He⁺ in a hard sphere with a cubic field

In atomic units and without spin, H = ½p² − 2/r + 60(x⁴ + y⁴ + z⁴ − 3x²y² − 3y²z² − 3z²x²) in the continuum ball r < 1, with ψ = 0 at its wall. Enclose E, the lowest level with L_z ≡ 0 mod 4, even parity in y and even parity in z. Levels are counted within that sector.

Bounds are rounded outwards (lower ones and floors down, upper ones up). Gaps come from the printed numbers.

Split off U = 60(x⁴ + y⁴ + z⁴ − 3x²y² − 3y²z² − 3z²x²), which is at least −40 in the ball. The rest separates, and local energies bound its first levels:
level | orbital (m) | at least | with U = −40
1 | 1s | −0.51 | −40.51
2 | 3d (0) | 13.31 | −26.69
3 | 2s | 13.31 | −26.69
4 | 5g (0) | 30.58 | −9.42
5 | 5g (4) | 30.58 | −9.42
6 | 4d (0) | 37.25 | −2.75
7 | 3s | 37.25 | −2.75
8 | 7i (0) | 52.55 | 12.55
9 | 7i (4) | 52.55 | 12.55
10 | 6g (0) | 65.00 | 25.00

Try f = (1 − r)Y(0, 0), where Y(ℓ, m) are normalized spherical harmonics with Condon–Shortley signs, taken real and going as cos mφ.
  (x⁴ + y⁴ + z⁴ − 3x²y² − 3y²z² − 3z²x²)Y(0, 0) = r⁴[(√35/21)Y(4, 4) + (1/3)Y(4, 0)], and ⟨r⁴⟩ = 5/42.
With ⟨½p²⟩ = 5 and ⟨1/r⟩ = 5/2, E ≤ 5 − 5 ≤ 0.00, and the variance is 33.98. Temple's bound E ≥ ⟨H⟩ − variance/(ρ − ⟨H⟩) needs a floor ρ under level 2 but above ⟨H⟩, and −26.69 is too low.

To raise it, replace U by sU − 40(1 − s), so that every level rises with s. A floor ρ for one level then stays valid at larger s. There, each negative root of (H − ρ)v = μ(H − ρ)²v in a basis gives a floor ρ + 1/μ for one of the levels below (Lehmann). With 100 polynomials, and each s chosen beforehand from their Ritz values:
s | floor used | new floors, from level 1 | seconds, given the matrices
0.25 | 25.00 for level 10 | −30.53, −16.83, −15.90, 0.64, 1.43, 7.42, 8.12, 21.33, 23.60 | 0.005
0.3 | 23.60 for level 9 | −28.54, −14.88, −13.77, 2.63, 3.52, 9.50, 10.29, 23.08 | 0.004
0.55 | 23.08 for level 8 | −18.62, −5.30, −3.25, 12.51, 13.62, 20.07, 21.04 | 0.004
0.7 | 20.07 for level 6 | −12.70, 0.36, 2.96, 18.39, 19.41 | 0.004
1 | 18.39 for level 4 | −0.91, 11.48, 15.19 | 0.004
With ρ = 11.48 as the floor for level 2, the single function f gives E ≥ 0.000 − 33.98/11.48 ≥ −3.0. Four orthogonal functions, each normalized, do better:
function | row of H | row of H² | coefficient
(1 − r)Y(0, 0) | 0, 2.646, 3.161, 3.740 | 33.976, 89.163, 151.565, 179.334 | 30
(1 − r)(r − 1/2)Y(0, 0) | 2.646, 14.000, 4.779, 5.654 | 89.163, 384.338, 359.879, 425.815 | −6
r⁴(1 − r)Y(4, 4) | 3.161, 4.779, 39.576, 2.685 | 151.565, 359.879, 2717.564, 345.177 | −1
r⁴(1 − r)Y(4, 0) | 3.740, 5.654, 2.685, 40.484 | 179.334, 425.815, 345.177, 2834.255 | −1
That mixture has ⟨H⟩ ≈ −651.994/938 ≈ −0.695, ⟨H²⟩ ≈ 8132.449/938 ≈ 8.670 and variance 8.19, so −1.37 ≤ E ≤ −0.69.

Lehmann's lower bound is Temple's for the best mixture. Here it and Ritz's upper bound use polynomials in r, x, y and z that vanish at the wall, and Δ ≈ 12.4 is the distance to level 2.
degree | functions | Lehmann from 11.48 | Ritz | gap/Δ | seconds, given the matrices
1 | 1 | −3.0 | 0.1 | 0.25 | 0.003
2 | 2 | −1.46 | −0.48 | 0.079 | 0.003
3 | 4 | −1.21 | −0.49 | 0.058 | 0.003
4 | 6 | −0.96 | −0.49 | 0.038 | 0.003
5 | 10 | −0.95 | −0.82 | 0.010 | 0.003
7 | 20 | −0.9020 | −0.8935 | 6.9e-4 | 0.004
9 | 35 | −0.9011 | −0.8990 | 1.7e-4 | 0.004
11 | 56 | −0.90076 | −0.90043 | 2.7e-5 | 0.005
14 | 100 | −0.900523 | −0.900498 | 2.0e-6 | 0.009
The first floor, −26.69, is below E itself.

The best function has ⟨x⁴ + y⁴ + z⁴ − 3x²y² − 3y²z² − 3z²x²⟩ ≈ −0.0143 (f has 0), and its largest weights are 0.9873 on Y(0, 0), 0.0072 on Y(4, 0), 0.0052 on Y(4, 4), 2.0e-4 on Y(6, 4) and 3.3e-5 on Y(8, 0) (uncertified).

Scaling the applied field:
factor | steps in s | level 2's floor before | after | lower | upper
0.1 | 1 | 9.31 | 13.28 | −0.5040 | −0.5039
0.3 | 1 | 1.31 | 13.12 | −0.5352 | −0.5351
0.7 | 3 | −14.69 | 12.36 | −0.6909 | −0.6908
1 | 5 | −26.69 | 11.48 | −0.9006 | −0.9004
1.3 | 7 | −38.69 | 8.02 | −1.2150 | −1.2147